Bounds on the magnetization curve of the spin-1/2 Heisenberg antiferromagnet on the honeycomb lattice with centred hexagons, J = (1/2, 1)

Spins 1/2 sit on the infinite honeycomb lattice with centred hexagons. Its 2D cell has three sites (A1, A2, B), and A2(0,1) is A2 shifted by (0,1) cells. Each cell's nine bonds form two symmetry classes:
class 1, J₁ = 1/2: A1–A2, A1–A2(0,1), A1–A2(−1,1) (making a connected net)
class 2, J₂ = 1: A1–B, A1–B(−1,0), A1–B(−1,1), A2–B, A2–B(−1,0), A2–B(0,−1) (spokes, making a connected net)
H = Σ J Sᵢ·Sⱼ − h Σ Sᶻᵢ counts each bond once, with ħ = 1. Bound the ground-state energy per site e at every h ≥ 0, and the field h* at which all spins become polarized.

Decimal bounds and ranges are rounded outwards (lower ends down, upper ends up). Gaps come from the rounded bounds.

Let c₁, c₂ be the mean of ⟨S·S⟩ over each class, and m that of ⟨Sᶻ⟩, which by site letter is m = (2/3)m(A) + (1/3)m(B). Then e = (1/2)c₁ + 2c₂ − hm. A piece with total spin T has Tᶻ ≤ T, so any rising line under its levels, plotted against T, is an operator inequality in Tᶻ. Averaged over the piece's symmetry copies, it holds for these means in any state. S₁, S₂, … are a piece's spins as listed, and a sum of spins shares its letter with its quantum number.

The bond A1–A2 has levels −3/4, 1/4 at T = 0, 1, so c₁ ≥ max[−3/4, 2m(A) − 3/4].
The bond A1–B likewise gives c₂ ≥ max[−3/4, m(A) + m(B) − 3/4].
(a) On the triangle {A1, A2, B}, T = S₁+S₂+S₃ gives S₁·S₂ + S₁·S₃ + S₂·S₃ = (1/2)T(T+1) − 9/8. Its lowest level for each T is −3/4, 3/4 at T = 1/2, 3/2, and Tᶻ averages to 2m(A) + m(B). So
  c₁ + 2c₂ ≥ max[−3/4, 3m(A) + (3/2)m(B) − 3/2].
(b) On the six-arm star {B, A1, A2, A1(1,0), A2(1,0), A2(0,1), A1(1,−1)}, K = S₂+…+S₇ and T = S₁+K give S₁·K = (1/2)T(T+1) − (1/2)K(K+1) − 3/8. Its lowest level for each T is −1, −3/2, −2, 3/2 at T = 1/2, 3/2, 5/2, 7/2, and Tᶻ averages to 6m(A) + m(B). So
  6c₂ ≥ max[−2, 21m(A) + (7/2)m(B) − 43/4].

Minimizing e under these, with c₁ ≤ 1/4, c₂ ≤ 1/4, |m(A)| ≤ 1/2 and |m(B)| ≤ 1/2, gives a broken line:
h | optimal c₁, c₂ | optimal m(A), m(B) | e ≥
0 to 9/4 | −1/12, −1/3 | 1/12, 1/3 | −17/24 − (1/6)h
9/4 to 9/2 | 1/4, −1/3 | 11/36, 1/9 | −13/24 − (13/54)h
above 9/2 | 1/4, 1/4 | 1/2, 1/2 | 5/8 − (1/2)h
As e is concave in h, and its slope is at least −1/2, only the corners need proof, each by a positive combination of the inequalities:
  h = 0: e = (1/2)(c₁ + 2c₂) + c₂ ≥ −3/8 − 1/3 = −17/24
  h = 9/4: e = (1/4)(2c₁ + 4c₂ − 6m(A) − 3m(B)) + c₂ ≥ −3/4 − 1/3 = −13/12
  h = 9/2: e = (1/2)(−c₁) + (1/2)(2c₁ + 4c₂ − 6m(A) − 3m(B)) ≥ −1/8 − 3/2 = −13/8

Trial states give upper bounds. In the cone state the spins have azimuth 0° at A1, 0° at A2, 180° at B in every cell, and one polar angle θ. So e ≤ −(3/8) sin²θ + (5/8) cos²θ − (1/2)h cos θ, which is least at cos θ = (1/4)h, up to 1.
State 1 has B down and the rest up: c₁ = 1/4, c₂ = −1/4 and m = 1/6, so e ≤ −3/8 − (1/6)h.
State 2 has all spins up: c₁ = 1/4, c₂ = 1/4 and m = 1/2, so e ≤ 5/8 − (1/2)h.

The pieces are added one at a time below. Gaps are relative to 0.375, the size of the trial energy at h = 0. The last column is what the inequalities allow once e is at most the trial energy, before that is rounded.
h | e ≥ from bonds | with (a) | with (b) | e ≤ | gap | m over its saturated value
0 | −1.875 | −0.875 | −0.709 | −0.375 (state 1) | 89% | ≤ 0.56
1 | −1.875 | −1.042 | −0.875 | −0.541 (state 1) | 89% | ≤ 0.62
2 | −1.875 | −1.209 | −1.042 | −0.708 (state 1) | 89% | ≤ 0.74
3 | −1.875 | −1.375 | −1.264 | −0.937 (cone) | 87% | 0.15 to 0.92
4 | −2.042 | −1.542 | −1.505 | −1.375 (state 2) | 35% | 0.33 to 1.00

Above h = 9/2 the lower bound equals the polarized state's energy, so h* ≤ 9/2 = 4.5. The cone is lower than that state up to h = 4. Small tilts εu, with u = −1, −1, 2 on A1, A2, B, do better. As Σ(uᵢ − uⱼ)² is 0 and 54 by class, they change a cell's energy by ε²/2 times hΣSᵢuᵢ² − ΣJSᵢSⱼ(uᵢ − uⱼ)² = 3h − 27/2, which is negative for h < 9/2. So h* = 9/2 exactly.